Zero-point isotope shift between ³¹P¹H⁺ and ³¹P²H⁺

The ²Π state of ³¹P¹H⁺, not rotating and with electron spin ignored, is modelled in cm⁻¹ on the whole line by

H = −44.214 d²/dx² + V, V = 32430y² − 200y³ + 1600y⁴ − 600y⁵, y = 1 − e⁻ˣ < 1.

Here x = 1.6(r − 1.425) for a bond length r in Å, and the reduced mass 0.97607 u gives the kinetic coefficient K = 44.214. V was fitted to CCSD(T)/def2-TZVPP energies from 1.13 to 2.05 Å (rms error 5 cm⁻¹ about its unrounded minimum) and made to keep a single well outside that range; the rounded numbers define H.

For ³¹P²H⁺ (reduced mass 1.8911 u) V is the same and K = 22.82. With E(K) the lowest eigenvalue, bound Δ = E(44.214) − E(22.82), and the rms spread of r in ³¹P¹H⁺. All claims are about this model, not about experiment.

Bounds, including derived ones and any figure marked "at least", are rounded outwards (lower ones down, upper ones up). Percentages of Δ come from the printed bounds, and ⟨V⟩ is the printed upper bound less the kinetic energy.

Sturm's theorem gives V ≥ 32475(y − 5.4×10⁻⁵)² − 0.44, a Morse curve, so at each K used below

E(K) ≥ 0.999946√(32475K) − K/4 − 0.44.

This is 1186.71 for ³¹P¹H⁺ and 854.66 for ³¹P²H⁺. The state exp(−px − be⁻ˣ) has kinetic energy Kp/2. For ³¹P¹H⁺, p = 26.69 and b = 27.2 give 590.0358 and ⟨V⟩ ≈ 597.9106, so E ≤ 1187.9464, with energy variance 24.92. For ³¹P²H⁺, p = 37.3 and b = 37.8 give 425.5930 and ⟨V⟩ ≈ 429.7726, so E ≤ 855.3656, with energy variance 7.301. From V ≥ 32600y² − 10, the next levels are at least 3492 and 2526. Temple's inequality subtracts 24.92/2304.1 and 7.301/1670.6, leaving the lower bounds 1187.9354 and 855.3611.

Subtracting gives 331.3 ≤ Δ ≤ 333.3 with the Morse bound. But H is linear in K, so E(K) is concave, and the slope Δ/21.394 lies between those of chords reaching a distance h further out on either side, to fictitious masses. Errors in E are then multiplied by 21.394/h, while curvature costs more as h grows. With h = 3, the Morse formula gives E(47.214) ≥ 1225.94 and E(19.82) ≥ 796.84, so

(1225.94 − 1187.9464)/3 ≤ Δ/21.394 ≤ (855.3656 − 796.84)/3, or 270 ≤ Δ ≤ 418.

The table repeats this with three grades of bound on E, each also calculated at the fictitious masses. The last multiplies the trial state by a sextic in y (6 ms per mass), which gives [1187.943056, 1187.943058] and [855.363473, 855.363474] for the two real ones.

Δ from | Morse | Temple | Temple, 7 functions
subtraction | [331.3, 333.3] | [332.569, 332.586] | [332.579582, 332.579585]
h = 10 | [267, 458] | [270, 457] | [270, 457]
h = 3 | [270, 418] | [280, 413] | [280, 413]
h = 0.9 | [253, 419] | [283, 403] | [283, 403]
h = 0.2 | [151, 475] | [283, 401] | [284, 400]
h = 0.05 | [−247, 700] | [278, 401] | [285, 399]

With the Morse bound, subtraction (0.60% of Δ) beats the best chords (45%, at h = 3). With Temple's, subtraction (0.0051% of Δ) beats the best chords (35%, at h = 0.2). With 7 functions, subtraction (9.0×10⁻⁷% of Δ) beats the best chords (34%, at h = 0.05). The table's best ends give 332.579582 ≤ Δ ≤ 332.579585 cm⁻¹. The harmonic rule √32430·(√44.214 − √22.82) = 337.176 is too high by at least 4.5; less the Morse term 21.394/4 it is 331.828, too low by at least 0.75.

The slope dE/dK is ⟨−d²/dx²⟩. Chords to K = 44.214 ± 0.04, with 11 functions, put it between 13.3234 and 13.3296, so Heisenberg's inequality gives Var x ≥ 1/(4·13.3296). In the other direction, the sum rule Σₙ(Eₙ − E₀)|x₀ₙ|² = 44.214 gives Var x ≤ 44.214/(E₁ − E₀). From V ≥ 32700y² − 22, E₂ ≥ 5713, and Lehmann's method with 10 functions proves E₁ − E₀ ≥ 2311.8. Dividing by the scale 1.6 Å⁻¹, the rms spread of r in ³¹P¹H⁺ lies in [8.559, 8.644] pm. A grid solution has 8.602 pm, with 1.9% of the sum rule beyond n = 1 (both uncertified). The harmonic value 8.4922 pm is too low by at least 0.066 pm.

Gaps and ratios use the printed bounds unless stated. Intermediate decimals and uncertified values are each rounded from full precision, but the Morse term is subtracted from the harmonic rule as printed.